13 repelling beads joined by 20 springs

Classical beads a to m move in three dimensions. Each of the springs ab, ae, aj, ak, bc, bd, bi, de, dg, dm, ef, ek, fg, fj, fk, gh, gi, ij, il, jk has the energy r²/2, and each of the 78 pairs of beads adds 1/r, r being their distance. Springs can cross. Enclose the lowest energy E₀.

Bounds are rounded outwards (lower ones down, upper ones up), the best c down, and energies in other dimensions up. Gaps come from the printed bounds.

For any w > 0, 1/r ≥ m(w) − wr²/2 with m = (3/2)w^(1/3), and equality at w = 1/r³. Giving each pair a weight w leaves Σ m(w) plus a quadratic form in the positions, with the matrix Ω = L − L(w), where L is the springs' graph Laplacian and L(w) that of the weights. So Ω ⪰ 0 proves E₀ ≥ Σ m(w).

Equal weights. The degrees are 4, 4, 1, 4, 4, 4, 4, 1, 4, 4, 4, 1, 1, and det(λ − L) = λ(λ³ − 9λ² + 22λ − 11)²(λ³ − 9λ² + 22λ − 13)(λ³ − 13λ² + 46λ − 29). Its lowest nonzero root, 0.6699, must cover the eigenvalue 13w of L(w), so w = 0.05153 (rounded down) and E₀ ≥ 43.53.

Paths. There are 20, 28, 24, 6 pairs at graph distances D = 1, 2, 3, 4. Try w = c/D³. By Cauchy–Schwarz a pair's r² is at most D times the sum of r² along a shortest path, so it loads each spring there by c/D², shared equally among such paths. The loads, divided by c, are
bd bi dg gi: 1 + 4/4 + (34/7)/9 + (13/7)/16 = 2.6558
bc dm gh il: 1 + 3/4 + 6/9 + 2/16 = 2.5417
ab de fg ij: 1 + 4/4 + 4/9 + 1/16 = 2.5069
ae aj ef fj: 1 + (5/3)/4 + (13/7)/9 + (6/7)/16 = 1.6766
ak ek fk jk: 1 + (4/3)/4 + (9/7)/9 + (2/7)/16 = 1.494
Loads up to 1 keep Ω ⪰ 0, so c ≈ 0.3765. The unrounded c gives m ≈ 1.08317, 0.54158, 0.36106, 0.27079 and E₀ ≥ 47.11. Testing Ω directly allows c = 0.4945, for 51.59.

Free weights. E is convex in the Gram matrix of the beads, so its minimum in 12 dimensions is easy to find, and its unrounded distances give the best w, here rounded down.
pairs | D | r | w | m
ab de fg ij | 1 | 1.451 | 0.327 | 1.0334
ae aj ef fj | 1 | 1.183 | 0.604 | 1.2680
ak ek fk jk | 1 | 1.117 | 0.717 | 1.3426
bc dm gh il | 1 | 1.425 | 0.345 | 1.0520
bd bi dg gi | 1 | 1.533 | 0.277 | 0.9778
ac em fh jl | 2 | 2.570 | 0.0589 | 0.5836
ad ai be bj df eg fi gj | 2 | 1.980 | 0.128 | 0.7560
af ej | 2 | 1.672 | 0.213 | 0.8958
bg di | 2 | 2.169 | 0.098 | 0.6916
bk dk gk ik | 2 | 2.426 | 0.07 | 0.6182
bl bm cd ci dh gl gm hi | 2 | 2.672 | 0.0524 | 0.5613
ag bf dj ei | 3 | 2.394 | 0.0728 | 0.6263
al am ce cj eh fl fm hj | 3 | 3.247 | 0.0292 | 0.4619
bh cg dl im | 3 | 3.500 | 0.0233 | 0.4284
ck hk kl km | 3 | 3.669 | 0.0202 | 0.4085
cl cm hl hm | 3 | 3.333 | 0.027 | 0.4500
ah cf el jm | 4 | 3.806 | 0.0181 | 0.3938
ch lm | 4 | 4.713 | 0.00955 | 0.3182
Ω has the diagonal 1.071, 2.149, 0.308, 2.149, 1.071, 1.071, 2.149, 0.308, 2.149, 1.071, 0.771, 0.308, 0.308, and exact elimination finds only the positive pivots 1.07, 1.73, 0.08, 1.48, 0.628, 0.803, 1.33, 0.003, 0.862, 0.558, 0.003, 0.0008. So E₀ ≥ 54.775. Weights of 14 digits (0.01 s) give 54.804563, and with the best of 150 descents in 3D,
54.804563 ≤ E₀ ≤ 54.804564.

Relative to the upper bound, the gap is 21% with equal weights, 14% with paths, 5.9% with the best c and under 0.0001% with free weights. The relaxed optimum spans 3 dimensions (numerically), with Σx² = 14.9, 14.9, 12.4 along its principal axes. The best energies found in 1D (75.3225) and in 2D (57.8084) obey the same bound.